A one-dimensional cluster ABCD with contact forces

The real line holds one particle A of mass 1, one particle B of mass 1, one particle C of mass 4 and one particle D of mass 1. H = Σpᵢ²/2mᵢ + Σgᵢⱼδ(xᵢ − xⱼ) over six pairs (ħ = 1), where g(AB) = −1, g(AC) = −2, g(AD) = −3, g(BC) = −2, g(BD) = −4 and g(CD) = −1. Is ABCD stable, and where is the bottom E of its spectrum?

Decimal bounds, including those on the margin of stability, are rounded outwards (lower ones down, upper ones up). Percentages come from the printed bounds.

A pair of reduced mass μ has the cusp exp(−κ|x|), with κ = −μg: κ(AB) = 1 × 1/2 = 1/2, κ(AC) = 2 × 4/5 = 8/5, κ(AD) = 3 × 1/2 = 3/2, κ(BC) = 2 × 4/5 = 8/5, κ(BD) = 4 × 1/2 = 2 and κ(CD) = 1 × 4/5 = 4/5. So AB is bound at −½ × 1/2 × 1 = −1/4, AC is bound at −½ × 8/5 × 2 = −8/5, AD is bound at −½ × 3/2 × 3 = −9/4, BC is bound at −½ × 8/5 × 2 = −8/5, BD is bound at −½ × 2 × 4 = −4 and CD is bound at −½ × 4/5 × 1 = −2/5.

Hall–Post: the internal kinetic energy is the sum of the pairs' relative ones with weights (mᵢ + mⱼ)/7, and each weight divides that pair's energy. That gives E ≥ −(1/4)/(2/7) − (8/5)/(5/7) − (9/4)/(2/7) − (8/5)/(5/7) − 4/(2/7) − (2/5)/(5/7) = −2779/100 = −27.7900.

Barta: E is at least the least Hψ/ψ of any positive ψ. The product ψ of the six cusps cancels every δ, and decays in each gap at the rate a = Σκ of the pairs spanning it. With vᵢ = −∂ᵢ ln ψ/mᵢ, the twelve orderings up to reflection have
ordering | a | v | Hψ/ψ = −Σ½mv² | probability
ABCD | 18/5, 67/10, 43/10 | −18/5, −31/10, 3/5, 43/10 | −85/4 | 0.0660
ABDC | 18/5, 67/10, 4 | −18/5, −31/10, 27/10, 1 | −1693/100 | 0.0709
ACBD | 18/5, 22/5, 43/10 | −18/5, −1/5, 1/10, 43/10 | −1581/100 | 0.1004
ACDB | 18/5, 22/5, 41/10 | −18/5, −1/5, 3/10, 41/10 | −1501/100 | 0.1053
ADBC | 18/5, 49/10, 4 | −18/5, −13/10, 9/10, 1 | −973/100 | 0.0970
ADCB | 18/5, 49/10, 41/10 | −18/5, −13/10, 1/5, 41/10 | −1581/100 | 0.0946
BACD | 41/10, 67/10, 43/10 | −41/10, −13/5, 3/5, 43/10 | −87/4 | 0.0579
BADC | 41/10, 67/10, 4 | −41/10, −13/5, 27/10, 1 | −1743/100 | 0.0623
BCAD | 41/10, 49/10, 43/10 | −41/10, −1/5, 3/5, 43/10 | −1791/100 | 0.0792
BDAC | 41/10, 22/5, 4 | −41/10, −3/10, 2/5, 1 | −1053/100 | 0.0948
CABD | 4, 22/5, 43/10 | −1, −2/5, 1/10, 43/10 | −1133/100 | 0.0904
CBAD | 4, 49/10, 43/10 | −1, −9/10, 3/5, 43/10 | −1183/100 | 0.0812
The least value, in BACD, proves E ≥ −87/4 = −21.7500. The probabilities go as 1/Πa, and averaging with their unrounded values gives E ≤ −14.9570.

The v need not be a gradient. Squaring ∂ᵢ + mᵢvᵢ proves E ≥ −max Σ½mv² whenever the separation speeds of two neighbours, before and after their exchange, add up to at least −2g: 2 for AB, 4 for AC, 6 for AD, 4 for BC, 8 for BD and 2 for CD. The optimum rounds to this, with v reversed and negated in mirror images.
ordering | v | Σ½mv²
ABCD | −3.24, −2.59, 0.58, 3.48 | 15.33085
ABDC | −3.55, −2.98, 2.03, 1.13 | 15.3557
ACBD | −3.25, −0.4, 0.43, 4.39 | 15.32975
ACDB | −3.39, −0.3, 0.29, 4.33 | 15.34255
ADBC | −4.24, −2.1, 0.89, 1.37 | 15.34365
ADCB | −3.82, −1.12, 0.29, 3.81 | 15.34965
BACD | −3.56, −2.21, 0.58, 3.43 | 15.3341
BADC | −3.94, −2.51, 1.97, 1.12 | 15.3611
BCAD | −3.51, −0.37, 0.84, 4.14 | 15.35645
BDAC | −4.71, −1.09, 0.43, 1.34 | 15.36975
CABD | −1.3, −0.15, 0.49, 4.87 | 15.36975
CBAD | −1.31, −0.45, 0.91, 4.77 | 15.32395
In ACDB, for instance, AC has 3.09 + 0.91 = 4 with CADB, CD has 0.59 + 1.41 = 2 with ADCB and DB has 4.04 + 3.96 = 8 with ACBD. Hence E ≥ −15.36975.

For an upper bound, let the rate in a gap depend freely on the two groups that it separates: a = 3.6 for A–BCD, 4 for B–ACD, 4.6 for C–ABD, 4.3 for D–ABC, 6.5 for AB–CD, 4.8 for AC–BD and 5.2 for AD–BC.
ordering | probability, rounded to sum to 1 | v | Σ½mv² | contacts Σga
ABCD | 0.0752 | −3.6, −2.9, 0.55, 4.3 | 20.54 | −3.6 − 13 − 4.3 = −20.9
ABDC | 0.0703 | −3.6, −2.9, 1.9, 1.15 | 15.14 | −3.6 − 26 − 4.6 = −34.2
ACBD | 0.1018 | −3.6, −0.3, 0.5, 4.3 | 16.03 | −7.2 − 9.6 − 17.2 = −34
ACDB | 0.1094 | −3.6, −0.3, 0.8, 4 | 14.98 | −7.2 − 4.8 − 16 = −28
ADBC | 0.0878 | −3.6, −1.6, 0.6, 1.15 | 10.59 | −10.8 − 20.8 − 9.2 = −40.8
ADCB | 0.1010 | −3.6, −1.6, 0.3, 4 | 15.94 | −10.8 − 5.2 − 8 = −24
BACD | 0.0677 | −4, −2.5, 0.55, 4.3 | 20.98 | −4 − 13 − 4.3 = −21.3
BADC | 0.0633 | −4, −2.5, 1.9, 1.15 | 15.58 | −4 − 19.5 − 4.6 = −28.1
BCAD | 0.0846 | −4, −0.3, 0.9, 4.3 | 17.83 | −8 − 10.4 − 12.9 = −31.3
BDAC | 0.0857 | −4, −0.8, 0.2, 1.15 | 10.99 | −16 − 14.4 − 9.2 = −39.6
CABD | 0.0797 | −1.15, −0.2, 0.5, 4.3 | 12.04 | −9.2 − 4.8 − 17.2 = −31.2
CBAD | 0.0735 | −1.15, −0.6, 0.9, 4.3 | 12.48 | −9.2 − 5.2 − 12.9 = −27.3
The unrounded entries give E ≤ −15.1127, and sums of 3, 8 and 24 such functions give −15.1385, −15.1875 and −15.2162 (1.2 s).

Against E ≤ −15.2162, relative gaps are 83% for Hall–Post, 43% for Barta and 0.85% for the unrounded v, whose bound is −15.3462 (30 ms). Uncertified, the optimum's multipliers (and the trial state) give probability 0.111 (0.108) to ACDB, 0.109 (0.107) to ACBD and 0.103 (0.101) to ADCB, the trial state's three likeliest orderings, while ⟨δ⟩ is 1.81 (1.82) for AB, 2.41 (2.40) for AC, 2.22 (2.18) for AD, 2.51 (2.48) for BC, 2.54 (2.50) for BD and 2.22 (2.25) for CD.

The same bound on the fragments gives thresholds of at least −7.7869 for C + ABD, at least −7.5656 for A + BCD, −28/5 for AC + BD, at least −5.5324 for B + ACD, at least −4.2300 for D + ABC, −77/20 for AD + BC and −13/20 for AB + CD. So ABCD is stable, by at least 7.4293, or about 49% of |E|.